Quantum free energy of scalar vibrations on the dual bow-tie lattice with two types of bond at T = 1/10

The infinite dual bow-tie lattice has sites A, B and C in each cell (r₁,r₂). With a bare letter meaning cell 0, the bonds of type 1 are the translates of A–B, A–C(0,−1) and B–C; those of type 2 are the translates of A–B(1,0) and B–C(−1,0). Each site has one displacement u, with mass 1. Bonds have energy ½κ(u − u′)², with κ = 2 on type 1 and 1 on type 2. With ħ and Boltzmann's constant 1, bound W, the excess of the quantum over the classical free energy per mode.

Bounds are rounded outwards (lower ones down, upper ones up), and the gaps between them come from the printed numbers.

W is the mean of g = T ln(sinh y/y), y = 5√x, over the eigenvalues x = ω² of D, the matrix of force constants. As a sum of T ln(1 + x/ν²) over Matsubara frequencies ν, g(x) has derivatives of alternating sign. The absolute entries of D map the site weights (3, 4, 3) to (33, 42, 33), at most 11 times as much, so x ≤ 11.

Summing the squares in a row of Dᵏ gives the diagonal of D²ᵏ.
At A and C, D²: 5² + 2×2² + 1² = 34; D⁴: 34² + 22² + 20² + 11² + 5² + 4² + 5×2² = 2222; D⁶: 265² + 214² + 178² + 113² + 80² + 64² + 5×32² + 2×10² + 3×8² + 5×4² = 176562.
At B, D²: 6² + 2×2² + 2×1² = 46; D⁴: 46² + 2×22² + 2×11² + 4×4² + 2×2² = 3398; D⁶: 386² + 2×214² + 2×113² + 2×68² + 2×64² + 2×32² + 2×10² + 2×8² + 6×4² = 286038; D⁸: 3398² + 2×2038² + 2×1151² + 2×868² + 2×772² + 2×404² + 2×220² + 2×176² + 6×88² + 4×24² + 2×18² + 2×16² + 2×12² + 2×8² + 2×4² = 25737270.

For k = 0, 1, …, the moments mₖ = ⟨xᵏ⟩ begin 1, 16/3, 38, 916/3, 2614, 69836/3, 213054, 5969924/3. The means of (11 − x)xᵏ begin 17/3, 62/3, 338/3, 2234/3, 16426/3, 129034/3.

A Gauss, Radau or Lobatto rule replaces the spectrum by a few weighted nodes with the same moments up to order K, fixing none, one or both ends of x's range as nodes. The others are the roots of a polynomial that is orthogonal under the weight which vanishes at those ends. The rule integrates a Hermite interpolant of g, whose remainder has one sign, so rules with a node at 0 give lower bounds and the others upper bounds.
K = 1: Lobatto gives (17/33) g(0) + (16/33) g(11), so W ≥ 0.634.
   Gauss gives g(16/3), so W ≤ 0.841.
K = 2: Radau gives (43/171) g(0) + (128/171) g(57/8), so W ≥ 0.753.
   Radau gives (289/375) g(62/17) + (86/375) g(11) ≈ 0.509 + 0.300, so W ≤ 0.809.
K = 3: Lobatto gives (317/1859) g(0) + 0.6832 g(169/31) + (415/2838) g(11) ≈ 0 + 0.582 + 0.191, so W ≥ 0.773.
   Gauss, from the roots of 43x² − 462x + 830, gives 0.5063 g(2.281) + 0.4937 g(8.464) ≈ 0.245 + 0.552, so W ≤ 0.797.
K = 4: Radau, from the roots of 415x² − 5262x + 13733, gives 0.1048 g(0) + 0.5118012 g(3.674993) + 0.3834 g(9.005) ≈ 0 + 0.33942 + 0.44485, so W ≥ 0.7842.
   Radau, from the roots of 317x² − 2837x + 4044, gives 0.4016 g(1.779) + 0.5127 g(7.170) + 0.08570 g(11) ≈ 0.1638 + 0.5179 + 0.1121, so W ≤ 0.7938.
K = 5: Lobatto, from the roots of 3033x² − 32915x + 70154, gives 0.07647 g(0) + 0.4341 g(2.914) + 0.4295 g(7.939) + 0.05989 g(11) ≈ 0 + 0.2473 + 0.4617 + 0.0783, so W ≥ 0.7873.
   Gauss, from the roots of 4317x³ − 70112x² + 308043x − 296764, gives 0.2987 g(1.336) + 0.42288 g(5.428) + 0.27846 g(9.477) ≈ 0.0995 + 0.3595 + 0.3332, so W ≤ 0.7922.
K = 6: Radau, from the roots of 74191x³ − 1367346x² + 7353325x − 10474746, gives 0.05377 g(0) + 0.3521 g(2.253) + 0.37702 g(6.4279) + 0.21710 g(9.7492) ≈ 0 + 0.16888 + 0.35605 + 0.26423, so W ≥ 0.7891.
   Radau, from the roots of 88521x³ − 1251567x² + 4651030x − 3711184, gives 0.2403 g(1.096) + 0.37566 g(4.4519) + 0.34337 g(8.5905) + 0.040715 g(11) ≈ 0.06935 + 0.28176 + 0.38721 + 0.05326, so W ≤ 0.7916.

Gaps are relative to the last row's midpoint, W ≈ 0.791, and some odd K are skipped.
K | W ≥ | W ≤ | gap/W
6 | 0.7891 | 0.7916 | 0.32%
7 | 0.7897 | 0.7912 | 0.19%
8 | 0.79013 | 0.79094 | 0.10%
10 | 0.79045 | 0.79074 | 0.037%
12 | 0.79056 | 0.79067 | 0.014%
14 | 0.790596 | 0.790638 | 0.0053%
16 | 0.790611 | 0.790628 | 0.0021%
18 | 0.7906165 | 0.7906234 | 0.00087%
20 | 0.7906187 | 0.7906216 | 0.00037%
These rules and 20 exact moments took 0.2 s. The Wigner–Kirkwood series begins 20/9 − 475/36 + 286250/1701 − 4084375/1512 ≈ −2544, with growing terms. At K = 8, knowing only x ≤ 22 gives W ≤ 0.79106, and having no ceiling W ≤ 0.79114, which multiply the gap by 1.1 and 1.2.

Doubling the mass of every C changes the moments to 1, 9/2, 115/4, 1681/8, 26235/16, …, and K = 20 then gives 0.7003883 ≤ W′ ≤ 0.7003902. The reduced isotopic partition-function ratio r per C has ln r = 3(W − W′)/T, so 2.70685 ≤ ln r ≤ 2.70700, where Bigeleisen and Mayer's first-order formula gives 10.4.